Stretching zero-point energy of dimethyl trisulfide

Consider the 6 bonds to hydrogen of dimethyl trisulfide (SMILES CSSSC), with the dihedrals S–S–S–C near 80° and S–S–S–C near 80°, leaving out all other motion: 1 and 2 are C–H (1.099 Å, a = 1.95 Å⁻¹); 3 and 4 are C–H (1.101 Å, a = 1.93 Å⁻¹); 5 and 6 are C–H (1.099 Å, a = 1.95 Å⁻¹). With Δrᵢ a bond's extension and aᵢ its Morse parameter, let xᵢ = aᵢΔrᵢ ∈ ℝ, pᵢ = −i∂/∂xᵢ and yᵢ = 1 − exp(−xᵢ). Wilson's kinetic matrix and B3LYP/def2-SVP force constants, rounded and without couplings under 0.4%, give symmetric matrices g and f. In cm⁻¹, H = p·gp + y·fy, with

p·gp = 68.9(p₁² + p₂² + p₅² + p₆²) + 67.5(p₃² + p₄²) − 3.5(p₁p₃ + p₂p₄ + p₃p₅ + p₄p₆) − 3.7(p₁p₅ + p₂p₆),
y·fy = 35500(y₁² + y₂²) + 36000(y₃² + y₄²) + 35600(y₅² + y₆²).

Bound its lowest eigenvalue E. All claims are about this model, not about experiment.

Bounds, including any figure marked "at least", are rounded outwards (lower ones down, upper ones up); within lower bounds, ε and d·η/2 are rounded up, and the bonds' energies down. The percentages below come from the printed numbers.

Uncoupled, each bond would be a Morse oscillator with energy √(gᵢᵢfᵢᵢ) − gᵢᵢ/4, in all 2·1546.728 + 2·1541.971 + 2·1548.930 = 9275.258. Since |2gᵢⱼpᵢpⱼ| ≤ ε(gᵢᵢpᵢ² + gⱼⱼpⱼ²) for ε = |gᵢⱼ|/√(gᵢᵢgⱼⱼ), and likewise for f, paying for the cross terms leaves the shares (0.947, 0.947, 0.948, 0.948, 0.947, 0.947) of the gᵢᵢ and (1, 1, 1, 1, 1, 1) of the fᵢᵢ. So E ≥ 2·1505.63 + 2·1501.77 + 2·1507.77 = 9030.34, and with one quantum in bond 3 the next level is at least 11937.91.

Completing a square with any vector field F(x) gives p·gp ≥ div F − F·g⁻¹F. Take F = N(y − η) for a matrix N with diagonal d, so that div F = Σdᵢ(1 − yᵢ), and put η = f⁻¹d/2. What remains is a quadratic form, and

E ≥ tr N − d·η/2 whenever f − Nᵀg⁻¹N ⪰ 0.

For N = diag(1522.4, 1522.4, 1518.2, 1518.2, 1524.5, 1524.5) that matrix has the pivots 1810, 1810, 1370, 1370, 1.55, 1.55, and E ≥ 9130.2 − 97.30. The choice N = √(gf) makes the matrix vanish. Its trace is half the sum of the harmonic frequencies 3043.2, 3043.2, 3161.1, 3161.1, 3172.0, 3172.0, which before their rounding is at least 9376.292. It has d = (1563.68, 1563.68, 1558.58, 1558.58, 1565.88, 1565.88) and η = (0.0220, 0.0220, 0.0216, 0.0216, 0.0220, 0.0220), whose unrounded values give d·η/2 ≤ 102.615.

From above, take the product of exp(−bᵢ(1 − mᵢ)xᵢ + bᵢyᵢ), with b = (22.7, 22.7, 23.09, 23.09, 22.73, 22.73) and means ⟨y⟩ = m = (0.022, 0.022, 0.0217, 0.0217, 0.022, 0.022). Its energy is 4586.02 (kinetic) + 4586.51 (variances) + 102.73 (m·fm). Ritz's method multiplies it by polynomials in y. Each distance below is to the best opposite bound, 9273.689878 or 9273.689880, relative to the anharmonic correction 102.615.

method | bound | distance | time
N diagonal | ≥ 9032.90 | 235% | 30 ms
N on bonds that meet (18 entries) | ≥ 9273.677 | 0.013% | 30 ms
N full (36 entries) | ≥ 9273.677 | 0.013% | 8 ms
degree 0 (1 function) | ≤ 9275.3 | 1.6% | 40 ms
degree 2 (28 functions) | ≤ 9273.714 | 0.024% | 40 ms
degree 4 (210 functions) | ≤ 9273.689920 | 4.1×10⁻⁵% | 60 ms
degree 6 (924 functions) | ≤ 9273.689880 | 1.9×10⁻⁶% | 70 ms

Temple's inequality, with the variance 0.002485 at degree 6 and the next level's bound 11937.91, gives E ≥ 9273.689878. That beats the full N. So 9273.689878 ≤ E ≤ 9273.689880 for dimethyl trisulfide, and the uncoupled value is too high by at least 1.5.

Forcing some entries of N to zero, and maximizing its trace again, shows what the 5 kinds of pair with the largest |NᵢⱼNⱼᵢ| are worth; the loss is the fall in the lower bound. Couplings are relative to the geometric mean of the diagonal, and the correlation of the y's is the Ritz state's.

pairs | bonds | in g | in f | correlation | loss
(1,5) (2,6) | C–H, C–H | −0.027 | 0 | −0.013 | 83
(3,5) (4,6) | C–H, C–H | −0.026 | 0 | −0.013 | 79
(1,3) (2,4) | C–H, C–H | −0.026 | 0 | −0.013 | 79
(3,4) | C–H, C–H | 0 | 0 | 0.000 | <0.3
(1,4) (2,3) | C–H, C–H | 0 | 0 | 0.000 | <0.3

For other masses, recalculate the full N, and the Ritz value at degree 6 with b and m adapted to the new g. A deuteron on bond 1 makes g₁₁ = 37.12 and 8865.295 ≤ E ≤ 8865.309. A deuteron on bond 3 makes g₃₃ = 36.37 and 8866.572 ≤ E ≤ 8866.587. A deuteron on bond 5 makes g₅₅ = 37.12 and 8864.709 ≤ E ≤ 8864.723. In this model deuterium therefore prefers bond 5 (C–H), by at least 0.57 cm⁻¹.

Gaps and ratios use the printed bounds unless stated. Intermediate decimals and uncertified values are each rounded from full precision. The final lower bound is from Temple's inequality.